Weighted clusters for a compass-type model on a six-coordinated trigonal net, K = (0.2, 1)

Spins 1/2 with Pauli matrices σ = (X, Y, Z) sit on an infinite six-coordinated trigonal net. Its 3D cell has three sites (A1 to A3), and A3(0,0,1) is A3 shifted by (0,0,1) cells. Each cell's nine bonds form two symmetry classes:
class 1, K₁ = 0.2: x-bonds A1–A2, A1–A3(0,0,1), A2–A3 (making chains)
class 2, K₂ = 1: y-bonds A1–A2(0,−1,1), A1–A3(−1,−1,0), A2–A3(−1,0,1); z-bonds A1–A2(−1,−1,1), A1–A3(−1,0,0), A2–A3(0,1,1) (making separate nets)
H = Σ K σᵞᵢσᵞⱼ counts each bond once. Here γ is the bond's own axis. Bound the ground-state energy per site, e.

Bounds are rounded outwards (lower ones down, upper ones up). Gaps and percentages come from the printed numbers.

Let k₁, k₂ be the means of ⟨σᵞσᵞ⟩ over each class. Then e = 0.2 k₁ + 2k₂. A symmetry that permutes the bonds' axes permutes X, Y and Z with them, by a rotation that includes time reversal if the permutation is odd. A site's half of its bonds splits by axis into anticommuting sums, with norms (0.2, 1, 1) at A1. Their squares add, so e ≥ −√(0.2² + 1² + 1²) ≥ −1.4283.

Any state bounds e from above. These repeat a unit along the given cell vectors, perhaps with commuting or disjoint gates on top, so that interval arithmetic can evaluate them on the infinite lattice.
optimized unit | repeated by | e ≤
twelve unentangled spins | (1,1,−2) (1,0,0) (0,1,2) | −1 + 10⁻⁶
twelve spins with 36 commuting gates exp(−iθSᶻSᶻ), one a bond, in local axes | (1,1,−2) (1,0,0) (0,1,2) | −1.1255
one 12-site cluster | (1,1,−2) (1,0,1) (0,1,1) | −1.0752
one 12-site cluster joined by three 4-site gates | (1,1,−2) (1,0,1) (0,1,1) | −1.1320

For Anderson's cluster bound, spread one cell's total couplings, 0.6 for k₁ and 6 for k₂, over the matching terms in a cluster, to make an operator W. Averaged over its symmetry copies, ⟨W⟩ = 3e in the ground state, so e ≥ λ/3 for its lowest eigenvalue λ. The weights can be tuned, and other terms added with weights that cancel over equivalent places, since neither changes that average. These are five of 46 clusters tried with tuned weights, each the best trade-off of bound and simplicity in its size range, except V, picked as a weaker contrast:
I, A1 with four of its six neighbours: A1, A2, A3(0,0,1), A3(−1,0,0), A2(0,−1,1)
II, a class-2 bond with five of its ten neighbours: A1, A2(0,−1,1), A3(0,0,1), A1(1,0,0), A2(−1,−1,1), A3(0,−1,1), A3(−1,−1,0)
III, a class-2 bond with six of its ten neighbours: A1, A2(0,−1,1), A3(0,0,1), A1(1,0,0), A2(−1,−1,1), A3(0,−1,1), A3(−1,−1,0), A3(−1,−1,2)
IV, a class-2 bond with eight of its ten neighbours and one further site: A1, A2(0,−1,1), A3(0,0,1), A1(1,0,0), A2(−1,−1,1), A3(0,−1,1), A3(−1,−1,0), A3(−1,−1,2), A3(0,0,2), A1(0,−1,1), A3(−1,−1,1)
V, A1 with its six neighbours and four further sites: A1, A2, A3(0,0,1), A3(−1,0,0), A2(0,−1,1), A3(−1,−1,0), A2(−1,−1,1), A2(0,−1,0), A3(−1,0,1), A2(−1,−1,0), A3(−1,−1,1)

The table has certified lower bounds on e, with the number of free weights in brackets. The gap is from a row's best bound to the best trial state's energy, relative to that energy's magnitude, 1.1320.
cluster | sites | bonds by class | equal weights | tuned weights | added pair terms | added four-site terms | gap | seconds
I | 5 | 2+2 | −1.4283 | none free | −1.4283 (1) | none free | 26% | 0.1
II | 7 | 2+4 | −1.3797 | −1.3467 (4) | −1.3467 (30) | not run | 19% | 0.3
III | 8 | 2+5 | −1.4097 | −1.3467 (5) | −1.3167 (42) | not run | 16% | 1
IV | 11 | 4+7 | −1.4729 | −1.3455 (9) | −1.2364 (108) | not run | 9.2% | 39
V | 11 | 4+8 | −1.4316 | −1.4229 (4) | −1.4226 (42) | not run | 26% | 15
On IV, tuned weights close 37% of the gap from −1.4729 and added pair terms 32%. The 8 sites of III beat the 11 of V by 0.1059.

Number the sites of II from 1 to 7. Each row's terms share its weight evenly.
for | terms | equal weight | mean in a ground state of that W | tuned weight
k₁ | 1–3 | 0.3 | −0.115 | 0.4
k₁ | 2–6 | 0.3 | −0.156 | 0.2
k₂ | 1–2 | 1.5 | −0.568 | 2
k₂ | 1–5 | 1.5 | −0.576 | 2
k₂ | 1–7 | 1.5 | −0.781 | 1
k₂ | 2–4 | 1.5 | −0.781 | 1
Equal weights let k₂ be −0.781 on 2–4 but −0.568 on the equivalent 1–2. Tuning gives these two terms the weights 1.0 and 2.0, and both means become −0.660 in a mixture of the tuned W's lowest states. With these rounded weights, interval Cholesky factorization proves W ≥ −4.0400, so e ≥ −1.3467.

The best lower bound is the table's entry for IV with added pair terms, whose certificate isn't printed. So −1.2364 ≤ e ≤ −1.1320, which is 0.1320 to 0.2364 below the unentangled state's −1. Diagonalizing 12 sites with periods (2,0,0) (1,2,0) (0,0,1) gives an uncertified −0.6496, which the upper bound rules out for the infinite lattice.
uncertified mean | optimum of cluster IV | best trial state | difference × coefficient in e
k₁ | −0.0930 | 0.0000 | 0.0186
k₂ | −0.6089 | −0.5660 | 0.0858
The last column adds up to 0.1044, which is cluster IV's gap.

Retuning cluster IV, without added terms, at other values of K₁ gives these bounds, beside its uncertified means:
K₁ | e ≥ | k₁ | k₂
−0.4 | −1.3815 | 0.24 | −0.64
−0.2 | −1.3455 | 0.12 | −0.66
0 | −1.3334 | −0.0001 | −0.67
0.4 | −1.3815 | −0.24 | −0.64
0.6 | −1.4405 | −0.35 | −0.62
1 | −1.6203 | −0.54 | −0.54
Used as a trial state at another K₁, the original ground state has energy e + (k₁)(K₁ − 0.2), which can't be below that row's bound. Since e ≤ −1.1320, K₁ = 1 gives k₁ ≥ (−1.6203 + 1.1320)/0.8 ≥ −0.611 and K₁ = −0.4 gives k₁ ≤ (−1.3815 + 1.1320)/(−0.6) ≤ 0.416.